Effective mass along ∇y from the ground state's density, in a base-centred orthorhombic lattice with space group C222₁

In the infinite continuum, H = −∇² + (∇²√ρ)/√ρ has ground state √ρ, where

ρ = 1 − 0.7 C₁ − 0.5 C₂ + 0.35 C₃
C₁ = cos x cos y
C₂ = cos x sin y sin z
C₃ = sin x cos y cos z

The coordinates are the phases of the reciprocal basis vectors, in which ∇² = ∂x² + 1.5∂y² + 2∂z². For small k along ∇y the lowest band is φ|k|². Bound φ = m/m*, which is also a mean-field condensate's superfluid fraction at this density.

Bounds are rounded outwards (lower ones down, upper ones up). Percentages come from the printed numbers.

For periodic u, the state √ρ exp(iκ(y + u)) has energy κ²J, where J = ⟨ρ|∇(y + u)|²⟩ is a mean over the cell. The best u is exact to order κ², so φ = min J/1.5. Subdividing the cell proves 0.13 ≤ ρ ≤ 1.87, so φ ≥ 0.13. By Cauchy–Schwarz, any conserved current also gives a lower bound. A uniform one gives φ ≥ 1/⟨1/ρ⟩ ≥ 0.76, and straight streamlines (Leggett) the mean of each line's harmonic mean, φ ≥ 0.79. At fixed y, ρ averages to 1, so no u(y) improves on φ ≤ 1.

Any u has a residual r = ∇·ρ∇(y + u), and correcting it would lower J by exactly ⟨r (−∇·ρ∇)⁻¹ r⟩. Replacing ρ there by its extremes puts the minimum between J − R/0.13 and J − R/1.87, where R = ⟨r (−∇²)⁻¹ r⟩. These 14 waves are needed, with −∇²f = tf:

wave | t | mean square
f₁ = cos x sin y | 2.5 | 1/4
f₂ = sin x sin y cos z | 4.5 | 1/8
f₃ = cos x cos y sin z | 4.5 | 1/8
f₄ = sin z | 2 | 1/2
f₅ = cos 2x sin z | 6 | 1/4
f₆ = sin 2y | 6 | 1/2
f₇ = cos 2y sin z | 8 | 1/4
f₈ = cos 2x sin 2y | 10 | 1/4
f₉ = sin 2x sin 2y cos z | 12 | 1/8
f₁₀ = cos 2x cos 2y sin z | 12 | 1/8
f₁₁ = sin 2x sin 2z | 12 | 1/4
f₁₂ = sin 2y cos 2z | 14 | 1/4
f₁₃ = sin 2x cos 2y sin 2z | 18 | 1/8
f₁₄ = cos 2x sin 2y cos 2z | 18 | 1/8

∇y·∇C₁ = −1.5 f₁, ∇y·∇C₂ = 1.5 f₃ and ∇y·∇C₃ = −1.5 f₂. So u = 0 has r = 1.05 f₁ − 0.525 f₂ − 0.75 f₃ and R = 1.05²×(1/4)/2.5 + 0.525²×(1/8)/4.5 + 0.75²×(1/8)/4.5 ≈ 0.1335, giving 0.31 ≤ φ ≤ 0.96, which gains nothing from below. Next vary u in f₁, f₂ and f₃.

−∇·(C₁∇f₁) = (3/4) f₆ + (5/4) f₈
−∇·(C₂∇f₁) = (1/2) f₅ − (3/4) f₇ − (5/4) f₁₀
−∇·(C₃∇f₁) = (5/4) f₉
−∇·(C₁∇f₂) = (7/4) f₉
−∇·(C₂∇f₂) = (3/4) f₁₁ − (9/8) f₁₃
−∇·(C₃∇f₂) = (3/8) f₆ − (5/8) f₈ + (7/8) f₁₂ − (9/8) f₁₄
−∇·(C₁∇f₃) = (1/2) f₄ + f₅ + (5/4) f₇ + (7/4) f₁₀
−∇·(C₂∇f₃) = (3/8) f₆ + (5/8) f₈ − (7/8) f₁₂ − (9/8) f₁₄
−∇·(C₃∇f₃) = (3/4) f₁₁ + (9/8) f₁₃

With coefficients c₁, c₂ and c₃, J = 1.5 − 0.525 c₁ + 0.13125 c₂ + 0.1875 c₃ + 0.625 c₁² + 0.5625 c₂² + 0.5625 c₃². Near its minimum, u = 0.42 f₁ − 0.12 f₂ − 0.17 f₃ has J ≈ 1.3665 and
r = 0.015 f₂ + 0.015 f₃ − 0.0595 f₄ − 0.014 f₅ + 0.204375 f₆ − 0.30625 f₇ + 0.288125 f₈ − 0.33075 f₉ − 0.47075 f₁₀ − 0.000375 f₁₁ + 0.111125 f₁₂ + 0.1344375 f₁₃ + 0.048375 f₁₄.
Then R ≈ 0.0132 (its largest parts being 26% from f₆, 22% from f₇ and 17% from f₁₀), so 0.843 ≤ φ ≤ 0.907. The best u has the symmetry of ∇y·∇ρ, and all such waves up to a cutoff give:

symmetrized waves in u | J/1.5 ≤ | φ ≥ | φ ≤ | width/(1 − φ) | time
4 with t ≤ 4.5 | 0.911 | 0.846 | 0.906 | 59% | 6 ms
11 with t ≤ 10.5 | 0.905 | 0.876 | 0.903 | 27% | 5 ms
26 with t ≤ 18.5 | 0.9001 | 0.8953 | 0.8997 | 4.4% | 13 ms
58 with t ≤ 32.5 | 0.89925 | 0.89826 | 0.89918 | 0.91% | 5 ms
130 with t ≤ 56.5 | 0.89906 | 0.89891 | 0.89905 | 0.14% | 18 ms
287 with t ≤ 96 | 0.899030 | 0.899013 | 0.899029 | 0.016% | 0.1 s
554 with t ≤ 150 | 0.8990261 | 0.8990246 | 0.8990260 | 0.0014% | 0.1 s

So 1.1123148 ≤ m*/m ≤ 1.1123167. Second order in ρ − 1 gives 1 − 0.1335/1.5, which is provably too high, by about 12% of 1 − φ. Along ∇x, φ lies in [0.934, 0.935], so that direction is lighter. Along ∇z, φ lies in [0.976, 0.977], so that direction is lighter.

Changing the modulation gives:

ρ | second order | certified φ
1 − 0.35 C₁ − 0.25 C₂ + 0.175 C₃ | 0.978 | [0.977, 0.978]
1 − 0.5 C₂ + 0.35 C₃ | 0.984 | [0.984, 0.985]
1 − 0.7 C₁ + 0.35 C₃ | 0.921 | [0.914, 0.915]
1 − 0.7 C₁ − 0.5 C₂ | 0.916 | [0.905, 0.906]